Ising model on the trellis lattice: how to share the energy among clusters

The infinite trellis lattice has sites (0,0), (0,1), repeated with periods (2,0) and (1,2), with metric R² = x² + 3y². Each site has a spin σ = ±1, and H = Σ J σᵢσⱼ − Σ h σᵢ, counting each pair once, with couplings labelled by symmetry class.

class | R² | example | pairs per site
1 | 3 | (0,0) to (0,1) | 1/2
2 | 4 | (1,−1) to (0,0) | 1
2′ | 4 | (0,0) to (2,0) | 1
4 | 12 | (3,−1) to (0,0) | 1

Bound the ground-state energy per site, E₀, for (J₁, J₂, J₂′, J₄, h) = (4, −2, 4, 1, 1), (4, −1, 1, 1, 5) and (4, −1, 3, 1, 7).

With spatial averages M = ⟨σ⟩ and C = ⟨σᵢσⱼ⟩, the energy per site is E = (1/2)J₁C₁ + J₂C₂ + J₂′C₂′ + J₄C₄ − hM. If a cluster's energy ε averages to E over its symmetry images, then E₀ ≥ min ε. Equal shares divide each coefficient by the number of such terms in the cluster. Optimized shares, from a linear program, move weight between terms that are congruent under the lattice's symmetries. Consistent marginals also allow differences of congruent products that are not in H, which average to zero too. Every bound is checked exactly on all states. The clusters need not be nested, and a site's letter also stands for its value.

sites | cluster | terms in M, C₁, C₂, C₂′, C₄ | states up to symmetry
4 | a (3,−1), b (0,0), c (2,0), d (0,1) | 4, 1, 1, 1, 1 | 16
7 | a (0,0), b (2,0), c (0,1), d (2,1), e (−1,2), f (1,2), g (3,2) | 7, 2, 4, 4, 2 | 72
10 | a (−1,−1), b (1,−1), c (−2,0), d (0,0), e (2,0), f (−2,1), g (0,1), k (2,1), l (−1,2), m (1,2) | 10, 3, 8, 6, 4 | 288
11 | a (0,0), b (2,0), c (−2,1), d (0,1), e (2,1), f (4,1), g (−3,2), k (−1,2), l (1,2), m (3,2), o (5,2) | 11, 2, 8, 8, 6 | 1056

The 4-site cluster can be checked by hand. The table below lists its states up to symmetry, with their sums of the terms in M, C₁, C₂, C₂′, C₄, and their energies.
For (4, −2, 4, 1, 1), equal shares for (M, C₁, C₂, C₂′, C₄) are (−1/4, 2, −2, 4, 1), which gives ε₁ ≥ −19/2. Adding (1/4)d − (1/4)b, which averages to 0, gives ε₁′ ≥ −9.
For (4, −1, 1, 1, 5), equal shares are (−5/4, 2, −1, 1, 1), which gives ε₂ ≥ −15/2. Adding (3/4)d + (1/2)c − (5/4)b, which averages to 0, gives ε₂′ ≥ −5.
For (4, −1, 3, 1, 7), equal shares are (−7/4, 2, −1, 3, 1), which gives ε₃ ≥ −21/2. Adding (7/4)d − (7/4)b, which averages to 0, gives ε₃′ ≥ −7.

abcd | sums of its terms | 4ε₁ | 2ε₁′ | 4ε₂ | 2ε₂′ | 4ε₃ | 2ε₃′
++++ | 4, 1, 1, 1, 1 | 16 | 8 | −8 | −4 | −8 | −4
+++− | 2, −1, 1, 1, 1 | 2 | 0 | −14 | −10 | −10 | −12
++−+ | 2, 1, −1, −1, 1 | 2 | 1 | 2 | −1 | −10 | −5
++−− | 0, −1, −1, −1, 1 | −12 | −7 | −4 | −7 | −12 | −13
+−++ | 2, −1, 1, −1, −1 | −38 | −18 | −30 | −10 | −42 | −14
+−+− | 0, 1, 1, −1, −1 | −20 | −10 | −4 | 0 | −12 | −6
+−−+ | 0, −1, −1, 1, −1 | 12 | 7 | −4 | 1 | 4 | 9
+−−− | −2, 1, −1, 1, −1 | 30 | 15 | 22 | 11 | 34 | 17
−+++ | 2, 1, −1, 1, −1 | 26 | 13 | 2 | 1 | 6 | 3
−++− | 0, −1, −1, 1, −1 | 12 | 5 | −4 | −5 | 4 | −5
−+−+ | 0, 1, 1, −1, −1 | −20 | −10 | −4 | −4 | −12 | −6
−+−− | −2, −1, 1, −1, −1 | −34 | −18 | −10 | −10 | −14 | −14
−−++ | 0, −1, −1, −1, 1 | −12 | −5 | −4 | 3 | −12 | 1
−−+− | −2, 1, −1, −1, 1 | 6 | 3 | 22 | 13 | 18 | 9
−−−+ | −2, −1, 1, 1, 1 | 6 | 4 | 6 | 6 | 18 | 16
−−−− | −4, 1, 1, 1, 1 | 24 | 12 | 32 | 16 | 48 | 24

For (4, −2, 4, 1, 1), take σ = −1 only where 2x − y ≡ 0, 3 mod 8 (4-site cell). Its moments (M, C₁, C₂, C₂′, C₄) are (0, −1, 0, −1, 0), so E₀ ≤ −6. The table gives a lowest state of each cluster under equal shares, and its lower bounds. Gaps, in brackets, are relative to the ordering energy (a uniformly random configuration’s energy minus this one’s), 6. Consistent marginals gain nothing over optimized shares on these clusters. An entry “same” repeats the bound to its left.

sites | lowest state | equal | optimized
4 | +−++ | −19/2 (58%) | −9 (50%)
7 | +−−++−+ | −43/7 (2.4%) | −6
10 | +−+−+−+−+− | −6 | same
11 | +−+−+−+−++− | −413/66 (4.3%) | −6

So E₀ = −6. On 4 sites equal shares pick +−++, which, averaged over the cluster's symmetries, gives ⟨b⟩ = −1 but ⟨d⟩ = 1, although these are congruent.

For (4, −1, 1, 1, 5), take σ = −1 only where 2x + 3y ≡ 0, 1, 2 mod 6 (6-site cell). Its moments are (0, −1, 1/3, −1/3, −1), so E₀ ≤ −11/3. Gaps, in brackets, are relative to the ordering energy, 11/3. Consistent marginals gain nothing over optimized shares on these clusters.

sites | lowest state | equal | optimized
4 | +−++ | −15/2 (105%) | −5 (36%)
7 | +−−+−++ | −33/7 (29%) | −11/3
10 | +++−+−+−++ | −13/3 (18%) | −11/3
11 | +++−−+++−++ | −127/22 (57%) | −11/3

So E₀ = −11/3.

For (4, −1, 3, 1, 7), take σ = −1 only where 4x + y ≡ 0, 3, 4, 9 mod 10 (10-site cell). Its moments are (1/5, −3/5, 1/5, −3/5, −3/5), so E₀ ≤ −26/5. Gaps, in brackets, are relative to the ordering energy, 26/5. Consistent marginals gain nothing over optimized shares on these clusters.

sites | lowest state | equal | optimized
4 | +−++ | −21/2 (102%) | −7 (35%)
7 | +−−++−+ | −6 (15%) | −26/5
10 | ++−+−+−++− | −59/10 (13%) | −26/5
11 | +−+−++++−++ | −893/132 (30%) | −26/5

So E₀ = −26/5.

The linear programs for the two largest clusters took 0.1 s on 10 sites and 1 s on 11 sites.